H in a harmonic well, odd in z: a two-sided bound from Temple's inequality, and the terms that raise the lower bound

An electron moves at distance r from a charge 1 fixed at the origin, and at distance ρ from the z axis. A harmonic trap centred on the origin has frequency 1.5 along z and 0 across. E is the lowest level with angular momentum 0 about the z axis that is odd in z. In atomic units
  H = −∇²/2 + V, with V = 9z²/8 − 1/r.
The task is to bound E from both sides, without a basis set. Proved bounds are rounded outwards at each step, starting from unrounded values. The window and the final percentages come from the printed energies, and a number after “at most” is rounded up.

The configurations are 0 ≤ ρ ≤ r, and V = −1/r + 9r²/8 − 9ρ²/8. The lowest state is unique and has no nodes beyond those that its symmetry forces, so it is χ times a function of r and ρ, where χ = z. As ∇²χ = 0, ∇²(χf) = χΔf, where Δf = ∇²f + 2∇χ·∇f/χ. Then
  |∇r|² = 1, |∇ρ|² = 1, ∇r·∇ρ = ρ/r, Δr = 4/r, Δρ = 1/ρ.

Let E₁ be the next level among states of this form, or the start of their continuum if there is none. On these states (H − E)(H − E₁) ≥ 0, as no level lies between. For a trial state with mean ⟨H⟩ < E₁ and variance σ² = ⟨H²⟩ − ⟨H⟩², that gives
  ⟨H⟩ − σ²/(E₁ − ⟨H⟩) ≤ E ≤ ⟨H⟩ (Temple's inequality).
E₁ may be replaced by a proved lower bound that is still above ⟨H⟩, but not by a variational estimate, which is too high. So first bound E₁ from below.

Share the kinetic energy between K = −κ∇²/2 − 1/r and L = −η²∇²/2 + 9z²/8, with κ + η² = 1.
Take K first. This is hydrogen-like, with levels −1/(2κn²), and among all states with this symmetry there is one with n = 2 below those with n = 3. So its two lowest levels are at least K₀ = −1/(8κ) and K₁ = −1/(18κ).
Now take L. This is an oscillator with frequencies 0 across the axis and 1.5η along it. Motion across the axis is free, so the spectrum is continuous from its lowest point. So its two lowest levels are at least L₀ = 2.25η and L₁ = 2.25η.
By Weyl's inequality, E₁ is at least K₁ + L₀ and at least K₀ + L₁. Scan η from 0 to 0.95 in steps of 0.05. Some of the results, including the best, are:
  η | K₁ + L₀ | K₀ + L₁
  0 | −0.056 | −0.125
  0.3 | 0.613 | 0.537
  0.6 | 1.263 | 1.154
  0.9 | 1.732 | 1.367
The best is η = 0.9, which proves E₁ ≥ 1.732.

Another way is to use 1/r ≤ 1/ρ, where ρ is the distance from the axis. The motions along and across the axis then separate. Across it, there is a two-dimensional hydrogen-like atom, with levels −1/(2n²), and with this angular momentum the lowest two have n = 1/2 and 3/2, and are −2 and −2/9. Along it, there is an oscillator of frequency 1.5, whose two lowest levels of this symmetry are 2.25 and 5.25. Exciting one or the other gives at least 2.027 or 3.250, which proves E₁ ≥ 2.027.

The better of these is E₁ ≥ 2.027. Now take ψ = χP exp(−S). For any function g,
  H(χg exp(−S)) = χ(Wg + ∇S·∇g − Δg/2) exp(−S), with W = V + ΔS/2 − |∇S|²/2.
The variance is the mean square of Hψ/ψ − ⟨H⟩, the deviation of the local energy. Each round shows how much of it lies in a few regions, but chooses its term by scanning a fixed list of 15 terms for P and 3 for S, with S limited to three terms in all. A constant in a denominator is tried at two values, and the better is used. Terms are ranked by the lower bound that they give, or by ⟨H⟩ if they give none. The best term, one of the next four, the one with the lowest ⟨H⟩ and a few drawn at random are shortlisted and optimized more thoroughly, and the best of them is kept. A large variational calculation, which is no part of the proof, is done first to set the regions and the constants, to measure gains and to judge when to stop.
The tables below are only computed. Those of the shortlists use unrounded values, and leave out near-ties with the best. For each state that is kept, P is optimized again after S is rounded, and ⟨H⟩ and σ² are enclosed by quadrature with rigorous error bounds.

Start with S = 1.9r and P = 1. The local energy is
  W = 2.8/r − 1.805 + 1.125r² − 1.125ρ²,
so its mean and variance follow from those of its terms, which are shown rounded:
  term | mean | covariances with the terms so far
  1/r | 0.95000 | 0.3008
  r² | 2.0776 | −0.658, 3.741
  ρ² | 0.8310 | −0.2632, 1.496, 1.151
Then ⟨H⟩ ≈ 2.2574 and σ² ≤ 2.28. As ⟨H⟩ is above 2.027, this gives no lower bound yet.

Round 1. Of four regions, which may overlap, those with the most variance are:
  region | probability | share of σ² | mean deviation there
  r < 0.8 | 19% | 40% | 1.2
  r > 3 | 1% | 18% | 4.5
  ρ < 0.4 | 23% | 43% | 1.0
With S = αr, some shortlisted terms for P have these values of ∇S·∇g − Δg/2:
  g = ρ⁴/r³: −8ρ²/r³ + 12ρ⁴/r⁵ + αρ⁴/r⁴
  g = ρ²/(10 + r²): −2/(10 + r²) + 2αρ²/(r(10 + r²)) + 9ρ²/(10 + r²)² − 2αrρ²/(10 + r²)² − 4r²ρ²/(10 + r²)³
  g = ρ²/r: −2/r + 3ρ²/r³ + αρ²/r²
With all the parameters optimized again for each shortlisted term:
  term | its coefficient | ⟨H⟩ | σ² | lower bound
  ρ⁴/r³ in P | 1.3 | 2.0255 | 2.36 | −1590
  r² − ρ² in S | 0.66 | 1.7935 | 0.0185 | 1.714
  ρ² in S | 0.000000021 | 2.2565 | 2.29 | none
  ρ²/(10 + r²) in P | 17 | 1.9686 | 1.26 | −19.6
  ρ²/r in P | 1.3 | 2.0329 | 1.86 | none
Keep r² − ρ² in S. Rounded, S = 0.53r + 0.66(r² − ρ²) and P = 1.
Then ⟨H⟩ ≈ 1.79465 and σ² ≤ 0.0188. Temple's correction is at most 0.0188/0.232 ≤ 0.0811, which proves 1.7135 ≤ E ≤ 1.7947.

Round 2. Of four regions, which may overlap, those with the most variance are:
  region | probability | share of σ² | mean deviation there
  r > 3 | 24% | 38% | 0.15
  ρ < 0.4 | 5% | 16% | −0.21
  ρ > 3 | 21% | 35% | 0.15
With S = αr + β(r² − ρ²), some shortlisted terms for P have these values of ∇S·∇g − Δg/2:
  g = ρ²/r: −2/r + 3ρ²/r³ + αρ²/r² − 2βρ²/r + 2βρ⁴/r³
  g = 1/(2 + r²): 5/(2 + r²)² − 2αr/(2 + r²)² − 4βr²/(2 + r²)² + 4βρ²/(2 + r²)² − 4r²/(2 + r²)³
  g = ρ²/(1 + r): −2/(1 + r) + 2αρ²/(r(1 + r)) + 4ρ²/(r(1 + r)²) − αρ²/(1 + r)² − 2βrρ²/(1 + r)² + 2βρ⁴/(r(1 + r)²) − ρ²/(1 + r)³
  g = r: −2/r + α + 2βr − 2βρ²/r
With all the parameters optimized again for each shortlisted term:
  term | its coefficient | ⟨H⟩ | σ² | lower bound
  ρ²/r in P | −0.12 | 1.77163 | 0.00770 | 1.7415
  1/(2 + r²) in P | −0.88 | 1.76559 | 0.00857 | 1.7328
  ρ²/(1 + r) in P | −0.18 | 1.76825 | 0.00707 | 1.7409
  ρ² in S | 0.11 | 1.76553 | 0.00452 | 1.7483
  r in P | 0.71 | 1.76424 | 0.00729 | 1.7365
Keep ρ² in S, although r in P gives a lower ⟨H⟩. Rounded, S = 0.45r + 0.67(r² − ρ²) + 0.105ρ² and P = 1.
Then ⟨H⟩ ≈ 1.76549 and σ² ≤ 0.00454. Temple's correction is at most 0.00454/0.261 ≤ 0.0174, which proves 1.7480 ≤ E ≤ 1.7655.

Round 3. Of four regions, which may overlap, those with the most variance are:
  region | probability | share of σ² | mean deviation there
  r > 3 | 5% | 38% | −0.13
  ρ < 0.4 | 8% | 13% | −0.078
  ρ > 3 | 3% | 34% | −0.19
With S = αr + β(r² − ρ²) + γρ², some shortlisted terms for P have these values of ∇S·∇g − Δg/2:
  g = ρ⁴: −8ρ² + 4αρ⁴/r + 8γρ⁴
  g = r³: −9r + 3αr² + 6βr³ − 6βrρ² + 6γrρ²
  g = r²ρ²: −2r² − 9ρ² + 4αrρ² + 4βr²ρ² − 4βρ⁴ + 4γr²ρ² + 4γρ⁴
  g = ρ⁶/r⁵: −18ρ⁴/r⁵ + 25ρ⁶/r⁷ + αρ⁶/r⁶ − 10βρ⁶/r⁵ + 10βρ⁸/r⁷ + 12γρ⁶/r⁵ − 10γρ⁸/r⁷
With all the parameters optimized again for each shortlisted term:
  term | its coefficient | ⟨H⟩ | σ² | lower bound
  ρ²/(2 + r²) in P | −0.26 | 1.76253 | 0.00135 | 1.7574
  ρ⁴ in P | 0.0061 | 1.76209 | 0.00183 | 1.7552
  r³ in P | −0.0028 | 1.76619 | 0.00462 | 1.7485
  r²ρ² in P | 0.0031 | 1.76330 | 0.00342 | 1.7503
  ρ⁶/r⁵ in P | −0.0092 | 1.76540 | 0.00432 | 1.7489
Keep ρ²/(2 + r²) in P, although ρ⁴ in P gives a lower ⟨H⟩. Rounded, S = 0.39r + 0.702(r² − ρ²) + 0.085ρ² and P = 1 − 0.26ρ²/(2 + r²).
Then ⟨H⟩ ≈ 1.762548 and σ² ≤ 0.00137. Temple's correction is at most 0.00137/0.264 ≤ 0.00519, which proves 1.75735 ≤ E ≤ 1.76255.

Round 4. Of four regions, which may overlap, those with the most variance are:
  region | probability | share of σ² | mean deviation there
  r > 3 | 6% | 40% | −0.046
  ρ < 0.4 | 8% | 23% | −0.017
  ρ > 3 | 4% | 36% | −0.07
With S = αr + β(r² − ρ²) + γρ², some shortlisted terms for P have these values of ∇S·∇g − Δg/2:
  g = r: −2/r + α + 2βr − 2βρ²/r + 2γρ²/r
  g = rρ⁴: −8rρ² − 6ρ⁴/r + 5αρ⁴ + 2βrρ⁴ − 2βρ⁶/r + 8γrρ⁴ + 2γρ⁶/r
  g = r²: −5 + 2αr + 4βr² − 4βρ² + 4γρ²
  g = ρ²: −2 + 2αρ²/r + 4γρ²
  g = 1/(2 + r²): 5/(2 + r²)² − 2αr/(2 + r²)² − 4βr²/(2 + r²)² + 4βρ²/(2 + r²)² − 4γρ²/(2 + r²)² − 4r²/(2 + r²)³
With all the parameters optimized again for each shortlisted term:
  term | its coefficient | ⟨H⟩ | σ² | lower bound
  r in P | 0.12 | 1.762641 | 0.00132 | 1.75765
  rρ⁴ in P | 0.00016 | 1.761704 | 0.00101 | 1.75792
  r² in P | 0.037 | 1.763081 | 0.00139 | 1.75782
  ρ⁴ in P | 0.0017 | 1.761588 | 7.59×10⁻⁴ | 1.75873
  ρ² in P | 0.020 | 1.762566 | 0.00126 | 1.75780
  1/(2 + r²) in P | −0.36 | 1.762430 | 9.27×10⁻⁴ | 1.75892
Keep 1/(2 + r²) in P, although ρ⁴ in P gives a lower ⟨H⟩. Rounded, S = 0.5r + 0.69(r² − ρ²) + 0.07ρ² and P = 1 − 0.25ρ²/(2 + r²) − 0.38/(2 + r²).
Then ⟨H⟩ ≈ 1.762370 and σ² ≤ 9.17×10⁻⁴. Temple's correction is at most 9.17×10⁻⁴/0.264 ≤ 0.00348, which proves 1.75889 ≤ E ≤ 1.76238.

Round 5. Of four regions, which may overlap, those with the most variance are:
  region | probability | share of σ² | mean deviation there
  r > 3 | 6% | 50% | −0.046
  ρ < 0.4 | 8% | 9% | −0.010
  ρ > 3 | 5% | 47% | −0.069
With S = αr + β(r² − ρ²) + γρ², some shortlisted terms for P have these values of ∇S·∇g − Δg/2:
  g = rρ²: −2r − 4ρ²/r + 3αρ² + 2βrρ² − 2βρ⁴/r + 4γrρ² + 2γρ⁴/r
  g = 1/(10 + r²): 5/(10 + r²)² − 2αr/(10 + r²)² − 4βr²/(10 + r²)² + 4βρ²/(10 + r²)² − 4γρ²/(10 + r²)² − 4r²/(10 + r²)³
With all the parameters optimized again for each shortlisted term:
  term | its coefficient | ⟨H⟩ | σ² | lower bound
  ρ⁴ in P | 0.0017 | 1.761553 | 3.70×10⁻⁴ | 1.76016
  r³ in P | no gain (meaning under about 1% of what is left to gain)
  rρ² in P | 0.0052 | 1.762023 | 7.26×10⁻⁴ | 1.75928
  1/(10 + r²) in P | −1.0 | 1.762605 | 9.53×10⁻⁴ | 1.75900
  ρ⁶/r⁵ in P | 0.0097 | 1.762143 | 6.48×10⁻⁴ | 1.75969
Keep ρ⁴ in P. Rounded, S = 0.49r + 0.688(r² − ρ²) + 0.09ρ² and P = 1 − 0.2ρ²/(2 + r²) − 0.36/(2 + r²) + 0.0018ρ⁴.
Then ⟨H⟩ ≈ 1.761555 and σ² ≤ 3.76×10⁻⁴. Temple's correction is at most 3.76×10⁻⁴/0.265 ≤ 0.00142, which proves 1.76013 ≤ E ≤ 1.76156.

Round 6. Of four regions, which may overlap, those with the most variance are:
  region | probability | share of σ² | mean deviation there
  r > 3 | 8% | 30% | 0.004
  ρ < 0.4 | 8% | 17% | −0.015
  ρ > 3 | 6% | 26% | 0.003
With all the parameters optimized again for each shortlisted term:
  term | its coefficient | ⟨H⟩ | σ² | lower bound
  ρ⁶/r⁵ in P | 0.0069 | 1.7615120 | 2.71×10⁻⁴ | 1.760490
  r²ρ² in P | −0.0020 | 1.7614732 | 1.01×10⁻⁴ | 1.761094
  r³ in P | −0.0049 | 1.7615705 | 2.41×10⁻⁴ | 1.760664
  1/(10 + r²) in P | −3.1 | 1.7616467 | 1.32×10⁻⁴ | 1.761150
  ρ²/(10 + r²) in P | 0.45 | 1.7617285 | 2.49×10⁻⁴ | 1.760791
Keep 1/(10 + r²) in P, although r²ρ² in P gives a lower ⟨H⟩. Rounded, S = 0.49r + 0.698(r² − ρ²) + 0.12ρ² and P = 1 − 0.124ρ²/(2 + r²) − 0.12/(2 + r²) + 0.0028ρ⁴ − 3.16/(10 + r²).
Then ⟨H⟩ ≈ 1.7616498 and σ² ≤ 1.35×10⁻⁴. Temple's correction is at most 1.35×10⁻⁴/0.265 ≤ 5.10×10⁻⁴, which proves 1.761139 ≤ E ≤ 1.761650.

Round 7. Of four regions, which may overlap, those with the most variance are:
  region | probability | share of σ² | mean deviation there
  r > 3 | 7% | 74% | −0.008
  ρ < 0.4 | 8% | 6% | −0.007
  ρ > 3 | 5% | 73% | −0.009
With all the parameters optimized again for each shortlisted term:
  term | its coefficient | ⟨H⟩ | σ² | lower bound
  r²ρ² in P | −0.0010 | 1.7615192 | 8.10×10⁻⁵ | 1.761214
  ρ² in P | no gain
  ρ⁶/r⁵ in P | 0.0023 | 1.7616116 | 1.09×10⁻⁴ | 1.761200
Keep r²ρ² in P. Rounded, S = 0.49r + 0.69(r² − ρ²) + 0.102ρ² and P = 1 − 0.154ρ²/(2 + r²) − 0.17/(2 + r²) + 0.003ρ⁴ − 2.2/(10 + r²) − 0.001r²ρ².
Then ⟨H⟩ ≈ 1.7615182 and σ² ≤ 8.18×10⁻⁵. Temple's correction is at most 8.18×10⁻⁵/0.265 ≤ 3.09×10⁻⁴, which proves 1.761209 ≤ E ≤ 1.761519.

Round 8. Of four regions, which may overlap, those with the most variance are:
  region | probability | share of σ² | mean deviation there
  r > 3 | 8% | 48% | −0.005
  ρ < 0.4 | 8% | 12% | −0.008
  ρ > 3 | 6% | 44% | −0.004
With all the parameters optimized again for each shortlisted term:
  term | its coefficient | ⟨H⟩ | σ² | lower bound
  rρ² in P | 0.0022 | 1.7615386 | 8.25×10⁻⁵ | 1.761228
  r in P | 0.047 | 1.7615305 | 7.84×10⁻⁵ | 1.761235
  ρ⁶/r⁵ in P | 0.0025 | 1.7614999 | 6.30×10⁻⁵ | 1.761263
  ρ²/(10 + r²) in P | 0.090 | 1.7615244 | 7.99×10⁻⁵ | 1.761223
  ρ² in P | 0.0068 | 1.7615353 | 8.09×10⁻⁵ | 1.761230
  r² in P | 0.0029 | 1.7615302 | 8.31×10⁻⁵ | 1.761217
Keep ρ⁶/r⁵ in P. Rounded, S = 0.493r + 0.69(r² − ρ²) + 0.1ρ² and P = 1 − 0.166ρ²/(2 + r²) − 0.19/(2 + r²) + 0.0028ρ⁴ − 2.1/(10 + r²) − 0.0009r²ρ² + 0.0024ρ⁶/r⁵.
Then ⟨H⟩ ≈ 1.7615083 and σ² ≤ 6.59×10⁻⁵. Temple's correction is at most 6.59×10⁻⁵/0.265 ≤ 2.49×10⁻⁴, which proves 1.761259 ≤ E ≤ 1.761509.
Only eight rounds were planned, so stop here.

The window is 2.5×10⁻⁴ wide, at most 5.2×10⁻⁴ of the binding energy below the continuum for this symmetry at 2.25. The large variational calculation gives E ≈ 1.761442 and E₁ ≤ 2.126 (computed). So 73% of the window lies below E, and a better bound on E₁ could cut Temple's correction by at most 28%.